When does the well r e^(−r) + 4r e^(−3r) first bind in the s wave? Pointwise and averaged bounds

Take H = −∇² − g v(r) (ħ = 1, mass ½) in the continuum in three dimensions, with v(r) = r e^(−r) + 4r e^(−3r). Bound states with ℓ = 0 appear at g = g₁, g₂, …. Write the radial function at zero energy as f/r, and bound g₁ by iterating from f₀ = 1 − e^(−r). Compare the start 1 − e^(−2r), and the case of v multiplied by e^(−r).

Bounds are rounded outwards (lower ones down, upper ones up), and Temple's parameter ρ is rounded down. Errors and gaps come from the printed numbers.

Let h = Gf be the bounded solution of −h″ = v f with h(0) = 0. G has a positive kernel and eigenvalues 1/gⱼ, so g₁ lies between the extremes of f/Gf for any positive f (Collatz–Wielandt). Put fₙ₊₁ = Gfₙ.

v f₀ = r e^(−r) − r e^(−2r) + 4r e^(−3r) − 4r e^(−4r)
f₁ = 415/216 − (2 + r)e^(−r) + (1/4 + r/4)e^(−2r) − (8/27 + 4r/9)e^(−3r) + (1/8 + r/4)e^(−4r)
f₀/f₁ has its minimum 1/(415/216) = 216/415 ≈ 0.52048 at r = ∞, and has its maximum, from the slopes, 1/(17/18) = 18/17 ≈ 1.0588 at r = 0. Then f₂, f₃ and f₄ are found in the same way, but not written out.

G is symmetric, so aᵢ₊ⱼ = ∫₀^∞ v fᵢ fⱼ dr depends only on i + j, and each aₖ/aₖ₊₁ is a Rayleigh quotient above g₁.
a₀ = 1 − 1/2 + 5/9 − 1/2 + 4/25 = 161/225 ≈ 0.7155556
a₁ ≈ 1.1409312, a₀/a₁ ≈ 0.6271680
a₂ ≈ 1.8511398, a₁/a₂ ≈ 0.6163398
a₃ ≈ 3.0124816, a₂/a₃ ≈ 0.6144900
a₄ ≈ 4.9050159, a₃/a₄ ≈ 0.6141635

Temple's inequality needs a number ρ ≤ g₂. Here Tr G = ∫ r v dr = 62/27 ≈ 2.2963, so g₁ ≤ a₁/a₂ ≤ 0.6164 gives g₂ ≥ 1/(62/27 − 1/0.6164) ≥ 1.48. With ρ = 1.48, g₁ ≥ (ρaₖ₊₁ − aₖ)/(ρaₖ₊₂ − aₖ₊₁) if the numerator is positive, and k = 0 gives about 0.973023/1.59876. The row for fₙ gives the extremes of fₙ₋₁/fₙ, and then Temple's lower and Rayleigh's upper bound from the unrounded moments up to a₂ₙ, each pair with its relative gap.

iterate | least ratio | greatest | gap/g₁ | Temple | Rayleigh | gap/g₁
f₁ | 0.520 | 1.059 | 88% | 0.6086 | 0.6164 | 1.3%
f₂ | 0.595 | 0.654 | 9.6% | 0.61393 | 0.614164 | 0.038%
f₃ | 0.6105 | 0.6203 | 1.6% | 0.6140873 | 0.6140948 | 0.0012%
f₄ | 0.61343 | 0.6152 | 0.29% | 0.61409231 | 0.614092550 | 0.000039%

A validated node count gives 0.6140924757 < g₁ < 0.6140924758, and g₂ ≈ 3.417. Measured from the middle of that interval, the last step divided the least ratio's error by 5.4 and Rayleigh's by 31. Knowing g₂ ≥ 3.41 would raise Temple's bound at f₂ to 0.61409176, and cut its error from 0.026% to 0.00012%.

Starting instead from f₀ = 1 − e^(−2r):
v f₀ = r e^(−r) + 3r e^(−3r) − 4r e^(−5r)
f₁ = 2428/1125 − (2 + r)e^(−r) − (2/9 + r/3)e^(−3r) + (8/125 + 4r/25)e^(−5r)
f₀/f₁ has its minimum 1/(2428/1125) = 1125/2428 ≈ 0.46334 at r = ∞, and has its maximum, from the slopes, 2/(88/75) = 75/44 ≈ 1.7045 at r = 0.
v f₁ = 2428r e^(−r)/1125 − (2r + r²)e^(−2r) + 9712r e^(−3r)/1125 − (74r/9 + 13r²/3)e^(−4r) − (928r/1125 + 88r²/75)e^(−6r) + (32r/125 + 16r²/25)e^(−8r)
f₂ = 288589/77760 − (4856/1125 + 2428r/1125)e^(−r) + (7/8 + r + r²/4)e^(−2r) − (19424/30375 + 9712r/10125)e^(−3r) + (413/1152 + 113r/144 + 13r²/48)e^(−4r) + (397/30375 + 452r/10125 + 22r²/675)e^(−6r) − (31/16000 + 9r/1000 + r²/100)e^(−8r)
f₁/f₂ has its minimum (2428/1125)/(288589/77760) = 4195584/7214725 ≈ 0.58153 at r = ∞, and has its maximum, from the slopes, (88/75)/(109567/64800) = 76032/109567 ≈ 0.69393 at r = 0.
a₀ = 1 + 2/9 − 7/25 + 4/49 = 11288/11025 ≈ 1.023855
a₁ = 833831/540000 ≈ 1.544131, a₀/a₁ = 27091200/40857719 ≈ 0.6630620
a₂ ≈ 2.4822344, a₁/a₂ ≈ 0.6220732
So a₁/a₂ gives g₁ ≤ 0.6221, an error of 1.3% instead of 0.38%, and f₁/f₂ lies between 0.581 and 0.694, a gap of 18% instead of 9.6%.

For v multiplied by e^(−r), from f₀ = 1 − e^(−r):
v f₀ = r e^(−2r) − r e^(−3r) + 4r e^(−4r) − 4r e^(−5r)
f₁ = 6397/27000 − (1/4 + r/4)e^(−2r) + (2/27 + r/9)e^(−3r) − (1/8 + r/4)e^(−4r) + (8/125 + 4r/25)e^(−5r)
f₀/f₁ has an interior minimum just above 3.64 at r ≈ 0.85, and has its maximum, from the slopes, 1/(103/450) = 450/103 ≈ 4.3689 at r = 0. Then f₂ is found in the same way, but not written out.
a₀ = 1/4 − 2/9 + 5/16 − 8/25 + 1/9 = 473/3600 ≈ 0.1313889
a₁ ≈ 0.03503087, a₀/a₁ ≈ 3.750660
a₂ ≈ 0.009349092, a₁/a₂ ≈ 3.746981
a₃ ≈ 0.002495323, a₂/a₃ ≈ 3.746646
a₄ ≈ 0.0006660219, a₃/a₄ ≈ 3.746608
Tr G = 3/8 = 0.375 and g₁ ≤ a₁/a₂ ≤ 3.747 allow ρ = 9.24. Temple's quotient at f₂ is about 0.013707691/0.0036587199, so the moments give 3.746581 ≤ g₁ ≤ 3.7466076, while f₁/f₂ lies between 3.734 and 3.779. These gaps are 0.00071% and 1.2% of the node count's g₁ ≈ 3.7466.